Anticommuting sets for a compass model in a field on a graph of five sites and five bonds

Each site has a spin ½ with Pauli matrices X, Y, Z, and a string is a product of these. Enclose the lowest eigenvalue E₀ of
  (a) H = −2Y₁Y₂ − 2X₁X₃ − 2Z₂Z₃ − 4Y₃Y₄ − 3X₄X₅ − X₁ − X₂ − X₃ − X₄ − X₅
  (b) H = 2Y₁Y₂ + 3X₁X₃ + 3Z₂Z₃ + 2Y₃Y₄ + 3X₄X₅ − Y₁ − Y₂ − Y₃ − 2Y₄ − Y₅

Bounds are rounded outwards (lower ones down, upper ones up). Percentages come from the rounded numbers as printed.

(a) Giving each term its own lowest eigenvalue, E₀ ≥ −18. These terms anticommute:
  Y₁Y₂ with X₁X₃, Z₂Z₃, X₁, X₂
  X₁X₃ with Z₂Z₃, Y₃Y₄
  Z₂Z₃ with Y₃Y₄, X₂, X₃
  Y₃Y₄ with X₄X₅, X₃, X₄
A sum Σ aP of mutually anticommuting strings squares to Σ a², so it is at least −√(Σ a²). Splitting the terms into such groups,
  −2Y₁Y₂ − 2X₁X₃ − 2Z₂Z₃ ≥ −√(4 + 4 + 4) = −2√3
  −4Y₃Y₄ − 3X₄X₅ ≥ −√(16 + 9) = −5
  −X₁ − X₂ − X₃ − X₄ − X₅ ≥ −5 (term by term)
and E₀ ≥ −10 − 2√3 ≥ −13.4642.

Putting a = ⟨P⟩ gives Σ⟨P⟩² ≤ 1 on any such set. These inequalities can be added with weights, even where the sets overlap. The weighted sets
  1 × {Y₁Y₂, X₁}
  1 × {Y₁Y₂, X₁X₃, Z₂Z₃}
  1 × {Y₁Y₂, Z₂Z₃, X₂}
  1 × {X₁X₃, Z₂Z₃, Y₃Y₄}
  1 × {Z₂Z₃, Y₃Y₄, X₃}
  1 × {Y₃Y₄, X₄}
  1 × {X₅}
  3 × {Y₃Y₄, X₄X₅}
add up to 3⟨Y₁Y₂⟩² + 2⟨X₁X₃⟩² + 4⟨Z₂Z₃⟩² + 6⟨Y₃Y₄⟩² + 3⟨X₄X₅⟩² + ⟨X₁⟩² + ⟨X₂⟩² + ⟨X₃⟩² + ⟨X₄⟩² + ⟨X₅⟩² ≤ 10. By Cauchy–Schwarz, with each squared coupling divided by its coefficient in that sum,
  ⟨H⟩² ≤ 10·(4/3 + 4/2 + 4/4 + 16/6 + 9/3 + 1 + 1 + 1 + 1 + 1) = 150,
so E₀ ≥ −5√6 ≥ −12.2475.

For an upper bound, start from the state with X₁ = X₂ = X₃ = X₄ = X₅ = 1. With c = cos θ and s = sin θ, U = exp(iθG/2) has U†PU = cP + i·sPG if P anticommutes with G. Apply U in turn for
  G = Y₃Z₄, c₁ = 15/17, s₁ = −8/17
  G = Z₁Y₂, c₂ = 15/17, s₂ = −8/17
  G = Z₂Y₃, c₃ = 12/13, s₃ = 5/13
Only products of the fixed strings have nonzero means in the starting state, so ⟨Y₁Y₂⟩ = −s₂c₃ = 96/221, ⟨X₁X₃⟩ = c₁c₂c₃ = 2700/3757, ⟨Z₂Z₃⟩ = c₁s₃ = 75/221, ⟨Y₃Y₄⟩ = −s₁ = 8/17, ⟨X₄X₅⟩ = ⟨X₄⟩ = c₁ = 15/17, ⟨X₁⟩ = c₂ = 15/17, ⟨X₂⟩ = c₂c₃ = 180/221, ⟨X₃⟩ = c₁c₃ = 180/221, ⟨X₅⟩ = 1. This gives ⟨H⟩ = −2·(96/221) − 2·(2700/3757) − 2·(75/221) − 4·(8/17) − 3·(15/17) − 15/17 − 180/221 − 180/221 − 15/17 − 1 ≤ −11.9079.

Hence −12.2475 ≤ E₀ ≤ −11.9079, a gap of 2.9% of the trial energy's depth below the spectrum's mean (at 0). Numerically (uncertified) E₀ ≈ −11.9412, so the lower bound has 90% of the slack. In the numerical ground state the sets have Σ⟨P⟩² ≈ 0.99, 0.83, 0.98, 0.87, 0.99, 0.99, 1.00, 0.99. Equality in the bound would need, among other things, ⟨Y₃Y₄⟩ ≈ 0.54, ⟨X₁X₃⟩ ≈ 0.82 and ⟨Y₁Y₂⟩ ≈ 0.54, where that state has 0.49, 0.71 and 0.45.

(b) Term by term, E₀ ≥ −19. These terms anticommute:
  Y₁Y₂ with X₁X₃, Z₂Z₃
  X₁X₃ with Z₂Z₃, Y₃Y₄, Y₁, Y₃
  Z₂Z₃ with Y₃Y₄, Y₂, Y₃
  Y₃Y₄ with X₄X₅
  X₄X₅ with Y₄, Y₅
Grouping the terms,
  3X₁X₃ + 3Z₂Z₃ + 2Y₃Y₄ ≥ −√(9 + 9 + 4) = −√22
  −2Y₄ + 3X₄X₅ ≥ −√(4 + 9) = −√13
  −Y₁ − Y₂ + 2Y₁Y₂ − Y₃ − Y₅ ≥ −6 (term by term)
and E₀ ≥ −6 − √13 − √22 ≥ −14.2960.

The weighted sets
  1 × {X₁X₃, Y₁}
  2 × {Y₁Y₂, X₁X₃, Z₂Z₃}
  1 × {Z₂Z₃, Y₂}
  1 × {X₁X₃, Z₂Z₃, Y₃}
  1 × {X₁X₃, Z₂Z₃, Y₃Y₄}
  1 × {Y₃Y₄, X₄X₅}
  2 × {X₄X₅, Y₄}
  1 × {X₄X₅, Y₅}
add up to 2⟨Y₁Y₂⟩² + 5⟨X₁X₃⟩² + 5⟨Z₂Z₃⟩² + 2⟨Y₃Y₄⟩² + 4⟨X₄X₅⟩² + ⟨Y₁⟩² + ⟨Y₂⟩² + ⟨Y₃⟩² + 2⟨Y₄⟩² + ⟨Y₅⟩² ≤ 10. By Cauchy–Schwarz,
  ⟨H⟩² ≤ 10·(4/2 + 9/5 + 9/5 + 4/2 + 9/4 + 1 + 1 + 1 + 4/2 + 1) = 317/2,
so E₀ ≥ −√634/2 ≥ −12.5897.

For an upper bound, take these blocks side by side (unnormalized, with Z = 1 on ↑):
  |↑↑↑⟩ + i|↑↑↓⟩ + 3i|↑↓↑⟩ + |↑↓↓⟩ − i|↓↑↑⟩ − 3|↓↑↓⟩ − |↓↓↑⟩ − i|↓↓↓⟩ on sites 1, 2 and 3, with ⟨Y₁⟩ = ⟨Y₂⟩ = 1/3, ⟨Y₃⟩ = ⟨Y₁Y₂⟩ = −1/3, ⟨X₁X₃⟩ = ⟨Z₂Z₃⟩ = −2/3
  2|↑↑⟩ + i|↑↓⟩ + i|↓↑⟩ − 2|↓↓⟩ on sites 4 and 5, with ⟨Y₄⟩ = ⟨Y₅⟩ = 4/5, ⟨X₄X₅⟩ = −3/5
A term's mean is the product of its parts' means in the blocks. This gives ⟨H⟩ = 2·(−1/3) + 3·(−2/3) + 3·(−2/3) + 2·(−1/3)·(4/5) + 3·(−3/5) − 1/3 − 1/3 + 1/3 − 2·(4/5) − 4/5 = −146/15 ≤ −9.7333.

Hence −12.5897 ≤ E₀ ≤ −9.7333, a gap of 29% of the trial energy's depth below the spectrum's mean (at 0). Numerically E₀ ≈ −9.8288, so the lower bound has 97% of the slack. In the ground state the sets have Σ⟨P⟩² ≈ 0.56, 0.98, 0.56, 0.98, 0.99, 0.55, 0.98, 0.98. Equality in the bound would need, among other things, ⟨Y₃⟩ ≈ 0.79, ⟨Y₁Y₂⟩ ≈ −0.79 and ⟨Y₃Y₄⟩ ≈ −0.79, where that state has −0.32, −0.32 and −0.33.